Closed-form bounds for a C₂₁H₁₅ radical with four hexagons in the Hubbard model

The molecule is C₂₁H₁₅, with the SMILES [CH2]C=Cc1cc2c3ccccc3ccc2c2ccccc12. Its 21 carbons, numbered in that order, have one π orbital each, and the 24 bonds are 1–2–…–21, 4–21, 6–15, 7–12 and 16–21. The Hamiltonian is H = −t Σ hᵢⱼ + U Σ nᵢ↑nᵢ↓, where hᵢⱼ = Σσ (c†ᵢσ cⱼσ + h.c.) hops along a bond. Here t = 1 and U = 3, so energies are in units of t.

We bracket E₀, the lowest energy of this finite lattice model with 21 π electrons, from the bond graph and its spectrum. Working figures are rounded, while bounds come from interval arithmetic.

Bounds are rounded outwards (lower ones down, upper ones up), and working figures to the nearest. Gaps and percentages come from the printed bounds, and a percentage after “at least” is rounded down.

The graph is bipartite, with the 11 atoms 1, 3, 5, 7, 9, 11, 13, 15, 17, 19 and 21 on one sublattice and 10 on the other, so by Lieb's theorem the ground state has spin 1/2. Its adjacency matrix A has one zero eigenvalue, and the others are ±x, where y = x² solves y¹⁰ − 24y⁹ + 242y⁸ − … + 220 = 0. So x = 2.5263, 2.1961, 1.7901, 1.6964, 1.4142, 1.2252, 1.2005, 0.8797, 0.7927 and 0.6069. Dropping the repulsion gives E₀ ≥ −2Σx ≥ −28.657.

At half filling the repulsion equals 1.5Σ(nᵢ − 1)². Give each atom all of its repulsion and half of each hop. Its d neighbours act as one orbital with hopping √d/2, so that star's lowest energy is 0.75 − √(0.5625 + d). With one of degree 1, 13 of degree 2 and seven of degree 3, E₀ ≥ −0.5000 − 13×0.8508 − 7×1.1375 = −19.5229.

Langer and Mattis's bound splits H − 15.75 by spin, into two copies of Tσ + 0.75Σsᵢ(nᵢσ − ½), where Tσ is one spin's hopping and sᵢ = 2nᵢ,−σ − 1 = ±1 is conserved. With s the diagonal matrix of those signs, each is at least −½tr√(A² + 0.5625 − 0.75(As + sA)). Changing sign on one sublattice reverses only the last term, so by concavity it can be dropped:
E₀ ≥ 15.75 − tr√(A² + 0.5625) ≈ 15.75 − 2(2.6353 + 2.3206 + 1.9409 + 1.8548 + 1.6008 + 1.4365 + 1.4155 + 1.1560 + 1.0913 + 0.9648) − 0.75 = −17.8330, and the certified bound is E₀ ≥ −17.833.

Counting closed walks avoids the eigenvalues. From tr A² = 48, Jensen's inequality gives E₀ ≥ 15.75 − 21√(16/7 + 0.5625) ≥ −19.691. The graph has 24 bonds, 34 two-bond paths, 50 three-bond paths, seven three-armed stars and four 6-cycles, so tr A⁴ = 2×24 + 4×34 = 184 and tr A⁶ = 2×24 + 12×34 + 6×50 + 12×7 + 12×4 = 888. The Gauss rule with these moments of y = x² has nodes at the roots of 195y² − 1227y + 1096, 1.0779 and 5.2144, with weights 14.8682 and 6.1318. It can only overestimate √(y + 0.5625), whose fourth derivative is negative, so E₀ ≥ −18.031, which recovers 89% of the 1.858 that Jensen lost.

For upper bounds, let the two spins fill the negative levels of −A with opposite staggered potentials ±Δ. At Δ = 0.9, with ω = √(x² + Δ²), each eigenvalue ±x contributes −x²/ω to the hopping energy and Δ/ω to the total staggered moment.

x | eigenvalues | ω | x²/ω | Δ/ω
2.5263 | 2 | 2.6818 | 2.3798 | 0.3356
2.1961 | 2 | 2.3734 | 2.0320 | 0.3792
1.7901 | 2 | 2.0036 | 1.5994 | 0.4492
1.6964 | 2 | 1.9204 | 1.4985 | 0.4687
1.4142 | 2 | 1.6763 | 1.1931 | 0.5369
1.2252 | 2 | 1.5202 | 0.9874 | 0.5920
1.2005 | 2 | 1.5004 | 0.9605 | 0.5998
0.8797 | 2 | 1.2585 | 0.6149 | 0.7151
0.7927 | 2 | 1.1993 | 0.5240 | 0.7504
0.6069 | 2 | 1.0855 | 0.3393 | 0.8291
0.0000 | 1 | 0.9000 | 0.0000 | 1.0000

The hopping energy is −24.2578, and the moment per atom is m = 0.58629. Each atom's double occupancy is (1 − mᵢ²)/4, and uneven moments only lower the total, so this spin-density wave's repulsion is at most 15.75(1 − m²) ≈ 10.3362, and E₀ ≤ −13.921. A self-consistent unrestricted determinant reaches −13.986, with |n↑ − n↓| = 0.78 (1), 0.65 (3), 0.62 (5), 0.60 (2, 13), 0.59 (11, 14), 0.58 (8, 17, 20), 0.57 (9), 0.56 (10, 18, 19), 0.50 (4), 0.48 (6, 15), 0.47 (7, 16, 21) and 0.46 (12) on the atoms in brackets.

A product of singlets puts the six-electron ground state on the hexagons {4, 5, 6, 15, 16, 21} and {7, 8, 9, 10, 11, 12} (at most −4.4333 each) and the two-electron one on 2–3, 13–14, 17–18 and 19–20 (1.5 − √6.25 = −1.0000 each), and leaves one electron on atom 1. The other eight bonds average to zero, so E₀ ≤ −12.866.

With the unrestricted determinant, −17.833 ≤ E₀ ≤ −13.986, a gap of 28% of that state's binding energy from separate atoms. A matrix-product state of bond dimension 200 reaches −16.196, so at least 57% of that gap is on the upper side. Redoing the closed-form constructions at other U gives:

U | E₀ ≥ | ≤ spin-density wave | ≤ product of singlets | gap to the best of these
0.5 | −26.287 | −26.037 | −21.612 | 0.96%
1 | −24.173 | −23.425 | −19.448 | 3.2%
2 | −20.628 | −18.268 | −15.763 | 13%
4 | −15.607 | −11.029 | −10.651 | 42%
8 | −10.107 | −5.861 | −5.984 | 69%
16 | −5.686 | −2.982 | −3.105 | 83%